40 spins with all-to-all anisotropic exchange: bounds from sums of squares

40 spins ½ in a fully symmetric state have antiferromagnetic couplings along x and ferromagnetic ones along y, in a field (0, 0, 40). On the 41 states of S = 20, with [S_x, S_y] = iS_z,
H = 2 S_x² − 2 S_y² − 40 S_z.
Bound the lowest eigenvalue E.

Bounds are rounded outwards (lower ones down, upper ones up). Gaps and percentages come from the printed numbers, unless stated otherwise.

A coherent state along the unit vector n has ⟨S_x²⟩ = 390 n_x² + 10, so ⟨H⟩ = 780 n_x² − 780 n_y² − 800 n_z. At n = (0, √0.7399, 0.51), E ≤ −985.12. At the unrounded minimum the curvatures of ⟨H⟩/S are 57.49 and 156.0, so harmonic fluctuations would lower its −985.128 by (√156.0 − √57.49)²/4, to −991.150 (uncertified). With m the projection on the unrounded best n, the states m = 19 and 18 lie 107 and 209 above m = 20, and |⟨20|H|18⟩| ≈ 35.3. Mixing m ≥ 18 gives E ≤ −990.933, m ≥ 16 gives E ≤ −991.499, m ≥ 12 gives E ≤ −991.598 and m ≥ 4 gives E ≤ −991.601.

Berezin–Lieb. H is an integral over coherent-state projectors, which resolve the identity, of a function found by S_x → 21 n_x and S_x² → 21·21.5 n_x² − 10.5. So E is at least that function's minimum on the sphere. The function is 903 n_x² − 903 n_y² − 840 n_z. Adding 903 (n² − 1) and completing squares, E ≥ −903 − 420²/903 ≥ −1098.35.

Real squares. Adding 2 times the Casimir S_x² + S_y² + S_z² = 420 gives H + 840 = 4 S_x² + 2 S_z² − 40 S_z. Completing each square, E ≥ −840 − 20²/2 ≥ −1040.00. Equality would need the sharp values S_x = 0 and S_z = 10, against ΔS_x ΔS_y ≥ |⟨S_z⟩|/2 = 5.

Complex squares are positive too, and bring in the commutators:
A = 4.001 S_x + 0.06 iS_y, A†A = 16.008001 S_x² + 0.0036 S_y² − 0.24006 S_z,
B = 2.001 S_z − 19.97, B†B = 4.004001 S_z² − 79.91994 S_z + 398.8009.
With 2.001 times the Casimir,
H + 840.42 = 4.001 S_x² + 0.001 S_y² + 2.001 S_z² − 40 S_z = A†A/4.001 + B†B/2.001 + r S_y² − 19.97²/2.001,
where r = 0.001 − 0.06²/4.001 ≈ 0.00010 > 0. So E ≥ −840.42 − 19.97²/2.001 ≥ −1039.73.

Diagonalization gives E ≤ −991.6060, which is about 6.48 below the best coherent state's −985.128. Gaps are shares of that 6.48. The ground state's unrounded moments give ⟨A†A/4.001⟩ ≈ 23, ⟨B†B/2.001⟩ ≈ 25 and ⟨r S_y²⟩ ≈ 0.029. The harmonic estimate is too high by 7.0%. The best sums of squares of polynomials of degree d in the spin give these bounds, beside the (uncertified) moments of their dual solutions. Each row has its own certificate, which isn't printed, so d = 1 can beat the rounded squares above.
d | operators | E ≥ | gap | ⟨S_x²⟩ | ⟨S_y²⟩ | ⟨S_z²⟩ | ⟨S_z⟩ | time
1 | 4 | −1039.6883 | 742% | 0.08 | 320.33 | 99.59 | 9.98 | 20 ms
2 | 9 | −992.6520 | 16% | 5.34 | 291.43 | 123.23 | 10.51 | 60 ms
3 | 16 | −991.6601 | 0.83% | 5.82 | 292.50 | 121.67 | 10.46 | 0.2 s
4 | 25 | −991.6135 | 0.12% | 5.86 | 292.71 | 121.43 | 10.45 | 0.5 s
exact | – | −991.6061 | – | 5.87 | 292.75 | 121.38 | 10.45 | –

For other spins, with the linear terms multiplied by S/20, the energy, that scale and each method's gap are below. The row S = 20 uses the figures above, and the others unrounded ones.
S | E ≤ | scale | Berezin–Lieb | real squares | d = 1 | d = 2
5 | −62.23 | 3.35 | 816% | 307% | 299% | 4.5%
10 | −246.48 | 3.85 | 1411% | 610% | 603% | 23%
20 | −991.60 | 6.48 | 1647% | 747% | 742% | 16%
40 | −3982.58 | 12.5 | 1692% | 782% | 780% | 7.9%
80 | −15964.58 | 24.5 | 1712% | 799% | 798% | 3.9%